Pairing of 64 active spin-½ fermions in momentum shells of a periodic cube: quasi-spin bounds

The model keeps six levels at ε = 0, 1, 2, 3, 4, 5 (in model units), with room for Ω = 1, 6, 12, 8, 6, 24 time-reversed pairs. All 64 spin-½ fermions are paired (seniority 0). With p_j pairs in level j, and S₊ = Σ S_j₊ creating a pair in any state,
H = 2 p₂ + 4 p₃ + 6 p₄ + 8 p₅ + 10 p₆ − G S₊S₋, G = 0.04.
Bound the lowest energy E in this sector.

Bounds are rounded outwards (lower ones down, upper ones up), and the terms that go into them to the safe side. Gaps come from the printed numbers, unless stated otherwise.

The levels are quasi-spins 1/2, 3, 6, 4, 3, 12, with S_j₊S_j₋ = p_j(Ω_j − p_j + 1). The Fermi sea p = (1, 6, 12, 8, 5, 0) gives E ≤ 148 − 0.04·(1·1 + 6·1 + 12·1 + 8·1 + 5·2) = 146.52. The total quasi-spin is ≤ 57/2, so its Casimir gives S₊S₋ ≤ 32·26 = 832 and E ≥ 148 − 0.04·832 = 114.72. The state φ that attains 832 fills each level to 32/57, and has energy (32/57)·396 − 33.28 ≤ 189.036.

Pair vibrations (RPA). Close the lowest four levels, with 27 pairs and energy 108. Let b = S_j₋/√Ω_j above and S_j₊/√Ω_j below. Then b†b is at most the number of excitations and [b, b†] ≤ 1, so Bogoliubov's sum of squares for true bosons, if stable, still bounds H from below. Give the bosons the coupling 0.036, and bound the other 0.004 of G by the Casimir. The modes solve
1/z + 6/(z − 2) + 12/(z − 4) + 8/(z − 6) + 6/(8 − z) + 24/(10 − z) = 1/0.036.
At z = 7.1994 the left side is at most 0.13891 + 1.15398 + 3.75071 + 6.67001 + 7.49438 + 8.56960 < 1/0.036, so this chemical potential is stable, and the roots below that are ≤ 0.0313, 2.1879, 4.4922 and 6.8614. Their shifts from the closed levels give the zero-point energy, and the five extra pairs count at the chemical potential, so E ≥ 108 + 5·7.1994 − (0.0313 − 0) − (2.1879 − 2) − (4.4922 − 4) − (6.8614 − 6) − 0.004·832 ≥ 139.096.

Barta. No off-diagonal element of H is positive, so E is at least the least local energy Hψ/ψ of any ψ > 0. With the amplitude Π x_j^p_j on each placement of the 32 pairs, Hψ/ψ = Σ 2ε_j p_j − G[32 + (Σ p_j/x_j)(Σ (Ω_j − p_j) x_j)]. For x = 1, 0.8, 0.61, 0.48, 0.33, 0.11, the five lowest of the 10,927 fillings p and the highest are
(1, 6, 12, 8, 5, 0): 148 − 0.04·(32 + 59.9904·2.97) ≥ 139.593
(1, 6, 1, 0, 0, 24): 256 − 0.04·(32 + 228.3212·12.53) ≥ 140.285
(1, 6, 12, 8, 4, 1): 150 − 0.04·(32 + 66.051·3.19) ≥ 140.291
(1, 5, 2, 0, 0, 24): 258 − 0.04·(32 + 228.7106·12.72) ≥ 140.352
(0, 6, 2, 0, 0, 24): 260 − 0.04·(32 + 228.9606·12.92) ≥ 140.393
(0, 0, 7, 8, 6, 11): 234 − 0.04·(32 + 146.3239·10.28) ≥ 172.551
So E ≥ 139.593.

Two-level pieces. Write H as a sum of five pieces, each with one step of the spectrum and a share of G, so that E is at least the sum of their minima. With q pairs above level k, a piece is tridiagonal in q, for two quasi-spins that Perron–Frobenius makes maximal.
k | piece | quasi-spins | q | lowest ≥
1 | 2 q − 0.00004 S₊S₋ | 1/2, 28 | 31 to 32 | 61.9677
2 | 2 q − 0.00004 S₊S₋ | 7/2, 25 | 25 to 32 | 49.9737
3 | 2 q − 0.00004 S₊S₋ | 19/2, 19 | 13 to 32 | 25.9857
4 | 2 q − 0.0178 S₊S₋ | 27/2, 15 | 5 to 30 | 6.0982
5 | 2 q − 0.02208 S₊S₋ | 33/2, 12 | 0 to 24 | −2.7103
Piece 1 has diagonal (61.96772, 63.968) and off-diagonal −0.00004·(√800). Shifted by −61.9677, its pivots are 2.00×10⁻⁵, 1.9 > 0.
Piece 2 has diagonal (49.97372, 51.97352, 53.97348, 55.9736, 57.97388, 59.97432, 61.97492, 63.97568) and off-diagonal −0.00004·(√4550, √7776, √9660, √10208, √9450, √7440, √4256). Shifted by −49.9737, its pivots are 2.00×10⁻⁵, 1.64, 4.00, 6.00, 8.00, 10.0, 12.0, 14 > 0.
Summing all five, E ≥ 141.315.

Cauchy–Schwarz. Here the hole ordering S₊S₋ = S₋S₊ + 7 does better. With weights w = 0.00474, 0.03727, 0.10812, 0.13117, 0.20603, 0.51267 of sum 1, S₋S₊ ≤ Σ S_j₋S_j₊/w_j, so H ≥ Σ f_j(p_j) − 0.28 with convex f_j:
f₁ = −(0.04/0.00474)(p + 1)(1 − p), increments 8.439
f₂ = 2 p − (0.04/0.03727)(p + 1)(6 − p), increments −2.293, −0.146, 2.000, 4.146, 6.293, 8.439
f₃ = 4 p − (0.04/0.10812)(p + 1)(12 − p), increments 0.300, 1.040, 1.780, 2.520, …, 8.440
f₄ = 6 p − (0.04/0.13117)(p + 1)(8 − p), increments 4.170, 4.780, 5.390, 6.000, 6.610, 7.220, 7.830, 8.440
f₅ = 8 p − (0.04/0.20603)(p + 1)(6 − p), increments 7.223, 7.612, 8.000, 8.388, 8.777, 9.165
f₆ = 10 p − (0.04/0.51267)(p + 1)(24 − p), increments 8.283, 8.440, 8.596, 8.752, …, 11.873
The 32 smallest increments end at 8.440 (next: 8.440) and give p = (1, 6, 12, 7, 4, 2), so E ≥ 0 + 12 + 48 + 39.5604 + 30.0585 + 14.8504 − 0.28 ≥ 144.189.

The projected BCS state (S₁₊ + 0.77 S₂₊ + 0.53 S₃₊ + 0.3 S₄₊ + 0.092 S₅₊ + 0.019 S₆₊)³²|0⟩/32! has a squared norm of about 1.21×10⁻²⁵, the t³² coefficient of (1 + t) (1 + 0.5929 t)⁶ (1 + 0.2809 t)¹² (1 + 0.09 t)⁸ (1 + 0.008464 t)⁶ (1 + 0.000361 t)²⁴. It has ⟨p⟩ ≈ 0.996, 5.96, 11.8, 7.66, 3.98, 1.57 and, from unrounded values, Σ 2ε_j⟨p_j⟩ ≤ 152.75147 and ⟨S₊S₋⟩ ≥ 192.28318, so E ≤ 152.75147 − 0.04·192.28318 ≤ 145.0602. Barta's least and greatest local energies Hψ/ψ for a converged ψ > 0 (10,927 components, 0.4 s) give 144.9802 ≤ E ≤ 144.9803, with ⟨p⟩ ≈ 0.996, 5.96, 11.8, 7.68, 4.05, 1.48. That upper bound is a gain of 1.5397 on the sea, of which this projected state misses 5.2%.

The column G = 0.04 gives the gap from each lower bound above to 144.9803, as a share of that gain. The other two use their own gains, and retuned, unrounded bounds.
method | G = 0.01 | G = 0.04 | G = 0.16 | time
Casimir | 23214% | 1965% | 90% | <1 ms
bosons | 70% | 382% | 53% | 0.2 s
Barta | 1444% | 350% | 9.9% | 0.2 s
two-level pieces | 1009% | 238% | 7.8% | 0.2 s
Cauchy–Schwarz | 734% | 51% | 20% | 0.4 s